Delsarte–Yudin bounds for 64 quaternionic lines on ℍP³ with the exponential repulsion exp(−2.5r)

N = 64 lines in quaternionic 4-space act as classical particles. Unit vectors x and y have the distance r = √(1 − |⟨x,y⟩|²). The energy E sums exp(−2.5r) over all 2016 pairs, and E₀ is its minimum.

Bounds are rounded outwards (lower ones down, upper ones up). Gaps come from the printed bounds.

Write exp(−2.5r) as f(t), with t = |⟨x,y⟩|². The zonal polynomials of ℍP³ are P₁ = (4t − 1)/3, P₂ = (15t² − 9t + 1)/7, P₃ = (55t³ − 55t² + 15t − 1)/14, P₄ = (1001t⁴ − 1430t³ + 660t² − 110t + 5)/126, … By the addition theorem, each structure factor S_k = 1 + (1/32) Σ_pairs P_k(t) is a sum of squares. For h = Σ c_k P_k,
E = 2048 c₀ − 32 h(1) + Σ_pairs (f − h) + 32 Σ_(k≥1) c_k S_k,
so E₀ ≥ 2048 c₀ − 32 h(1) if h ≤ f and c₁, c₂, … ≥ 0.

Where should h touch f? The uniform moments are ⟨t^j⟩ = 1/4, 1/12, 1/30, … If S₁ to S_m vanished, a particle's 63 partners would have Σ t^j = 64⟨t^j⟩ − 1 = 15, 13/3, 17/15, … up to j = m. Rule m, the Gauss or Radau quadrature for these sums, puts w partners at each root t of a polynomial. As f's derivatives are nonnegative, its Hermite interpolant there is an h ≤ f. Each has c_k ≥ 0, and proves E₀ ≥ 32 Σ w f. The last column is the rule's own 1 + Σ w P_(m+1)(t), which no real configuration can make negative. All entries are calculated from the unrounded t and w.
m | polynomial | t (w) | f(t) | lower bound | S_(m+1)
1 | 21t − 5 | 5/21 (63) | 0.1128 | 227.39 | −1.6
2 | t(45t − 13) | 0 (11.08), 0.289 (51.92) | 0.08208, 0.1215 | 230.903 | 0.47
At m = 3, 135t² − 18t − 5 has a root outside (0, 1). Rule 2 has S₄ = 1.8, S₅ = 0.57, S₆ = 1.1, S₇ = 0.95, S₈ = 1.1, and nothing negative up to k = 14, so by duality those degrees add nothing.

For an explicit h of degree 2, round the nodes to 0, 0.3, 0.3 (doubled where h is tangent). Calculated unrounded and shown to 6 decimals, f's divided differences are
order 0: 0.082085, 0.123483, 0.123483
order 1: 0.137994, 0.184488
order 2: 0.154981
h = 0.082085 + 0.137994t + 0.154981t(t − 0.3)
= 0.082085 + 0.0915t + 0.154981t²
= 0.117875 + 0.138366 P₁ + 0.072324 P₂.
Here f − h = t(t − 0.3)² f⁽³⁾(ξ)/6 ≥ 0, h(1) = 0.32857 and E₀ ≥ 230.89.

The best of 325 numerical descents has, numerically, 64 inequivalent sites, with t from 0.001 to 0.390. Its verified energy gives 230.903 ≤ E₀ ≤ 231.190. Random positions average 240.122, so the correlation energy (the amount that the upper bound saves) is 8.932. Relative to the correlation energy, the gap is 43% at degree 1 and 3.2% at 2.

Of the remaining gap of 0.287, Σ (f − h) supplies 96.3% (all shares are uncertified, and from unrounded values). Here the trial's pairs are assigned to the relaxed optimum's nearest shell in t:
r | partners, relaxed | partners, trial | share of gap
0.843 | 51.9 | 49.28 | 53.1%
1.000 | 11.1 | 13.72 | 43.2%
The S_k supply 3.7%. Forbidding P_k at degree 2 adds the last column to the relative gap. A 0 means zero within the solvers' tolerance.
k | c_k | relaxed S_k | trial S_k | share of gap | loss
1 | 0.138 | 0 | 5.8×10⁻⁵ | 0.1% | 732%
2 | 0.0707 | 0 | 0.0045 | 3.6% | 39%

No slack term can exceed the gap, so a ground state has every r ≥ 0.2 (by interval bounds on the last f − h; the trial's least is 0.781) and S₁ ≤ 0.287/(32c₁) ≤ 0.065.